Weighted clusters for the spin-1/2 J–Q model on a modulated body-centred cubic lattice, J = (1, 0.5), Q = 5

Spins 1/2 sit on an infinite body-centred cubic lattice with a periodic pattern of couplings. Its 3D cell has one site (A), and A(0,1,0) is A shifted by (0,1,0) cells. Each cell's four bonds form two symmetry classes:
class 1, J₁ = 1: A–A(0,1,0), A–A(0,0,1) (making sheets)
class 2, J₂ = 0.5: A–A(1,0,0), A–A(1,1,1) (making sheets)
H = Σ J Sᵢ·Sⱼ − Q Σ R counts each bond once, with Q = 5 and ħ = 1. Each cell has a term R on the rings A–A(0,0,1)–A(0,1,1)–A(1,1,1), A–A(0,1,0)–A(0,1,1)–A(1,1,1), A–A(1,0,0)–A(1,0,1)–A(1,1,1) and A–A(1,0,0)–A(1,1,0)–A(1,1,1). On a ring 1–2–3–4, R = Π₁₂Π₃₄ + Π₁₄Π₂₃, with the singlet projector Πᵢⱼ = 1/4 − Sᵢ·Sⱼ. Bound the ground-state energy per site, e.

Bounds are rounded outwards (lower ones down, upper ones up). Unless stated otherwise, gaps and percentages come from the printed numbers.

Let c₁, c₂ be the means of ⟨S·S⟩ over each class and r that of ⟨R⟩ over the rings. Then e = 2c₁ + c₂ − 20r. One bond has S·S = −3/4, 1/4 at total spin 0, 1, with levels −0.75, 0.25 in class 1; −0.375, 0.125 in class 2. R lies between 0 and 3/2. Term by term, e ≥ −2 × 0.75 − 2 × 0.375 − 4 × 7.5 = −32.2500.

Any state bounds e from above. These repeat a unit along the given cell vectors, perhaps with commuting or disjoint gates on top, so that interval arithmetic can evaluate them on the infinite lattice.
optimized unit | repeated by | e ≤
two unentangled spins | (1,1,0) (1,0,1) (0,1,1) | −10.75 + 10⁻⁶
one 16-site cluster | (2,2,0) (2,0,2) (0,2,2) | −11.6418
one 16-site cluster joined by four 4-site gates | (2,2,0) (2,0,2) (0,2,2) | −12.0815

For Anderson's cluster bound, spread one cell's total couplings, 2 for c₁, 1 for c₂ and −20 for r, over the matching terms in a cluster, to make an operator W. Averaged over its symmetry copies, ⟨W⟩ = e in the ground state, so e ≥ λ for its lowest eigenvalue λ. The weights can be tuned, and other terms added with weights that cancel over equivalent places, since neither changes that average. These are six of 50 clusters tried with tuned weights, each the best trade-off of bound and simplicity in its size range, except III, picked as a weaker contrast:
I, a class-1 square with two of its 22 neighbours: A, A(0,1,0), A(0,1,1), A(0,0,1), A(−1,0,0), A(1,1,1)
II, A with six of its eight neighbours and one further site: A, A(0,−1,0), A(−1,0,0), A(1,1,1), A(0,0,−1), A(1,0,0), A(−1,−1,−1), A(0,−1,−1)
III, a class-1 square with two of its 22 neighbours and four further sites: A, A(0,1,0), A(0,1,1), A(0,0,1), A(−1,0,0), A(1,1,1), A(−2,0,0), A(2,1,1), A(−2,−1,−1), A(2,2,2)
IV, A with its eight neighbours and two further sites: A, A(0,1,0), A(0,−1,0), A(0,0,1), A(0,0,−1), A(0,1,1), A(0,−1,−1), A(1,0,0), A(−1,0,0), A(1,1,1), A(−1,−1,−1)
V, A with its eight neighbours and four further sites: A, A(0,−1,0), A(−1,0,0), A(1,1,1), A(0,0,−1), A(1,0,0), A(−1,−1,−1), A(0,−1,−1), A(0,0,1), A(−1,−1,0), A(1,0,1), A(0,1,0), A(0,1,1)
VI, A with its eight neighbours and six further sites: A, A(0,1,0), A(0,−1,0), A(0,0,1), A(0,0,−1), A(0,1,1), A(0,−1,−1), A(1,0,0), A(−1,0,0), A(1,1,1), A(−1,−1,−1), A(1,1,0), A(−1,−1,0), A(1,0,1), A(−1,0,−1)

The table has certified lower bounds on e, with the number of free weights in brackets. The gap is from a row's best bound to the best trial state's energy, relative to 9.5815, that state's depth below the infinite-temperature energy −2.5.
cluster | sites | bonds by class | equal weights | tuned weights | added pair terms | added four-site terms | gap | seconds
I | 6 | 4+4 | −18.5751 | none free | none free | none free | 68% | <0.1
II | 8 | 4+6 | −18.4930 | −16.2285 (3) | −16.2282 (5) | −16.2182 (13) | 43% | 0.3
III | 10 | 4+8 | −18.5324 | −18.2273 (1) | −17.8119 (3) | −17.7985 (6) | 60% | 0.7
IV | 11 | 8+8 | −15.9901 | −14.2980 (2) | −14.2390 (4) | −14.2385 (9) | 23% | 0.4
V | 13 | 12+12 | −15.6761 | −14.1783 (9) | −14.0916 (18) | not run | 21% | 2
VI | 15 | 16+16 | −15.2186 | −14.0881 (6) | −14.0128 (12) | not run | 20% | 8
On VI, tuned weights close 36% of the gap from −15.2186 and added pair terms 2.4%. The 8 sites of II beat the 10 of III by 1.5803.

Number the sites of V from 1 to 13. Each row's terms share its weight evenly.
for | terms | equal weight | mean in a ground state of that W | tuned weight
c₁ | 1–2, 1–9 | 1/3 | −0.328 | 4.8
c₁ | 1–5, 1–12 | 1/3 | −0.233 | 8
c₁ | 2–8, 9–13 | 1/3 | −0.336 | −3.6
c₁ | 3–10, 4–11, 6–11, 7–10 | 2/3 | −0.371 | −2.8
c₁ | 5–8, 12–13 | 1/3 | −0.414 | −4.4
c₂ | 1–3, 1–4, 1–6, 1–7 | 1/3 | −0.287 | 12.5
c₂ | 2–10, 2–11, 9–10, 9–11 | 1/3 | −0.313 | −3.2
c₂ | 3–13, 4–13, 6–8, 7–8 | 1/3 | −0.351 | −8.3
r | 1–9–13–4, 3–1–9–13, 7–8–2–1, 8–2–1–6 | −20/3 | 0.739 | −6.8
r | 2–1–9–11, 10–2–1–9 | −10/3 | 0.739 | −2.9
r | 1–6–11–4, 7–10–3–1 | −10/3 | 0.771 | −2.4
r | 1–12–13–4, 3–1–12–13, 7–8–5–1, 8–5–1–6 | −20/3 | 0.707 | −7.9
Equal weights let r be 0.707 on 1–12–13–4 but 0.771 on the equivalent 1–6–11–4. Tuning gives these two terms the weights −2.0 and −1.2, and both means become 0.663 in a mixture of the tuned W's lowest states. For total Sᶻ = 1/2, 3/2, 5/2, 7/2, 9/2, W's lowest levels are −14.1821, −14.1821, −14.1821, −14.1653, −14.0622, and no other sector goes below the least of them. With these rounded weights, interval Cholesky factorization proves W ≥ −14.1821, so e ≥ −14.1821. The table's −14.1783 comes from a separate certificate, with the weights tuned to seven decimals.

That optimum still tells apart operators that the lattice makes equivalent. Added terms equalize the sets (a), (b) and (c) in turn, each the best of up to four tried, using seven of the nine further free weights.
set | added terms | mean just before its turn | weight
(a) | S·S on 1–8, 1–13 | 0.215 | −4.47
(a) | S·S on 2–9 | 0.242 | 1.47
(a) | S·S on 3–7, 4–6 | 0.243 | 2.21
(a) | S·S on 5–12 | 0.242 | 0.79
(b) | S·S on 1–10, 1–11 | 0.224 | −4.99
(b) | S·S on 2–6, 2–7, 3–9, 4–9 | 0.245 | 0.38
(b) | S·S on 3–12, 4–12, 5–6, 5–7 | 0.246 | 4.61
(c) | S·S on 2–3, 2–4, 6–9, 7–9 | 0.241 | −1.93
(c) | S·S on 3–5, 4–5, 6–12, 7–12 | 0.243 | 3.07
(c) | S·S on 8–10, 8–11, 10–13, 11–13 | 0.240 | −1.14
The twelve earlier weights are now 5.38, 9.13, −4.39, −3.31, −4.81, 14.63, −4.34, −9.29, −6.85, −3.16, −2.43, −7.56. With this rounding, W ≥ −14.0919, so e ≥ −14.0919, a gain of 0.0902. With unrounded weights, the three steps bring 52%, 43% and 5% of the gain. The table's −14.0916 comes from a separate certificate, with all 18 free weights tuned to seven decimals.

The best lower bound is the table's entry for VI with added pair terms, whose certificate isn't printed. So −14.0128 ≤ e ≤ −12.0815, which is 1.3315 to 3.2628 below the unentangled state's −10.75. Diagonalizing 16 sites with periods (2,2,0) (2,0,2) (0,2,2) gives an uncertified −14.0362, which the lower bound rules out for the infinite lattice.
uncertified mean | optimum of cluster VI | best trial state | difference × coefficient in e
c₁ | −0.3088 | −0.2947 | 0.0282
c₂ | −0.3056 | −0.2568 | 0.0488
r | 0.6545 | 0.5618 | 1.8540
The last column adds up to 1.9310, which differs from cluster VI's gap of 1.9313 owing to rounding.

Retuning cluster V, without added terms, at other values of Q gives these bounds, beside its uncertified means:
Q | e ≥ | c₁ | c₂ | r
2 | −6.2210 | −0.31 | −0.30 | 0.66
3 | −8.8726 | −0.31 | −0.30 | 0.66
4 | −11.5252 | −0.31 | −0.30 | 0.66
6 | −16.8315 | −0.31 | −0.30 | 0.66
7 | −19.4849 | −0.30 | −0.30 | 0.66
9 | −24.7919 | −0.30 | −0.30 | 0.66
Used as a trial state at another Q, the original ground state has energy e + (−4r)(Q − 5), which can't be below that row's bound. Since e ≤ −12.0815, Q = 9 gives r ≤ (−24.7919 + 12.0815)/(−16) ≤ 0.795 and Q = 2 gives r ≥ (−6.2210 + 12.0815)/12 ≥ 0.488.